Two qubits with XX coupling, and one mode with rotating-wave coupling

With Pauli matrices X, Y, Z and an untruncated oscillator a, in units of a's quantum,
H = 0.25(Z₁ + Z₂) + 0.5X₁X₂ + a†a + [(0.5X₁ − 0.5iY₁)a† + h.c.].
Bound the ground energy E from below, by sums of squares and by constraints on the ground state's moments.

Bounds are rounded outwards (lower ones down, upper ones up). Gaps and percentages come from the printed numbers.

H is real and commutes with Z₁Z₂(−1)^(a†a). A Ritz state with up to 4 quanta gives E ≤ −0.99157922, which is S ≈ 0.284 below the uncoupled level at −0.7071. Dropping the square A†A with A = 0.5X₁ − 0.5iY₁ + a leaves −0.5 − 0.25(Z₁ − Z₂) + 0.5X₁X₂, so E ≥ −1.2072, a gap of 0.76 S.

Any other squares A†A may be dropped too, if what remains acts on the qubits alone. Letting A combine a, a† and qubit operators of the same symmetry gives −1.0426, closing 76% of that gap. Further terms in A, the best pair first, with the runners-up in brackets:
Z₁a and Z₁a†: −0.99222, 99.7% closed (in their place, the pair with Z₁Z₂a would reach about −0.99378 and that with Y₁Y₂a −1.01093).

Pruned and rounded, such a certificate is H = R + Σ Qᵢⱼvᵢ†vⱼ, with Q positive semidefinite and given by its lower triangle:
v = (X₁, iY₁, X₂, iY₁Z₂, Z₁X₂, a, a†, Z₁a, Z₁a†),
Q = [0.331; 0.044, 0.272; 0.1, 0.073, 0.056; 0.071, 0.059, 0.033, 0.028; 0.124, 0.114, 0.07, 0.046, 0.095; 0.244, −0.095, −0.002, 0.029, −0.002, 0.458; 0.086, 0.072, 0.04, 0.029, 0.054, 0.034, 0.038; −0.247, 0.098, −0.092, −0.029, −0.092, −0.036, −0.034, 0.466; 0.086, 0.072, 0.04, 0.029, 0.054, 0.034, 0.036, −0.034, 0.038].
Expanding reproduces H's terms with oscillators, here up to adjoints:
X₁a: 0.244 + 0.086 + 0.098 + 0.072 = 0.5
iY₁a: 0.247 + 0.086 + 0.095 + 0.072 = 0.5
a†a: 0.458 + 0.038 + 0.466 + 0.038 = 1
X₂a: −0.002 + 0.04 − 0.092 + 0.054 = 0
X₁Z₂a: −0.029 + 0.029 = 0
iY₁Z₂a: −0.029 + 0.029 = 0
Z₁X₂a: −0.092 + 0.04 − 0.002 + 0.054 = 0
a²: 0.034 − 0.034 = 0
Z₁a²: 0.034 − 0.034 = 0
Z₁a†a: −2·0.036 + 2·0.036 = 0
What remains is R = −0.858 + 0.126Z₁ + 0.132Z₂ + 0.072X₁X₂ − 0.066Y₁Y₂ + 0.142Z₁Z₂, whose lowest eigenvalue gives E ≥ −1.009. This short version closes 92% of the first gap.

Allowing every A that is linear in the oscillator is the same as minimizing ⟨H⟩ over moments of degree 2 with all ⟨A†A⟩ ≥ 0, and gives −0.99157924. An eigenstate also has ⟨[H, O]⟩ = 0.
A ground state has ⟨O†[H, O]⟩ ≥ 0 as well, since O cannot lower its energy. One case limits the fourth moment:
O = a²: ⟨X₁a†²a − iY₁a†²a + 2a†²a²⟩ ≤ 0.

With O running over the products whose commutator fits the degree, and ⟨Oᵢ†[H, Oⱼ]⟩ a positive matrix, these constraints leave the bound at −0.99157924, a gap of 7.0e-8 S, both at degree 2 (27 moments, 40 ms) and at degree 4 (65 moments, 0.1 s). The solver's residuals are bounded with the ground state's ‖aᵏψ‖ ≤ 1, which follows from taking those powers for O. Maximizing ⟨H⟩ under all the constraints gives E ≤ −0.9915791 with no trial state.

With ⟨H⟩ held below the Ritz bound, the squares and commutators of degree 4, with the limits on fourth moments, enclose these moments of the equal mixture of ground states:
moment | optimum with squares of degree 2 (uncertified) | proved
⟨Z₁⟩ | 0.125 | [0.1248, 0.1249]
⟨Z₂⟩ | −0.669 | [−0.6690, −0.6689]
⟨X₁X₂⟩ | −0.711 | [−0.7107, −0.7106]
⟨X₁a⟩ | −0.485 | [−0.4846, −0.4845]
⟨iY₁a⟩ | −0.345 | [−0.3453, −0.3452]
⟨a²⟩ | 0.070 | [0.0696, 0.0697]
⟨a†a⟩ | 0.330 | [0.3296, 0.3297]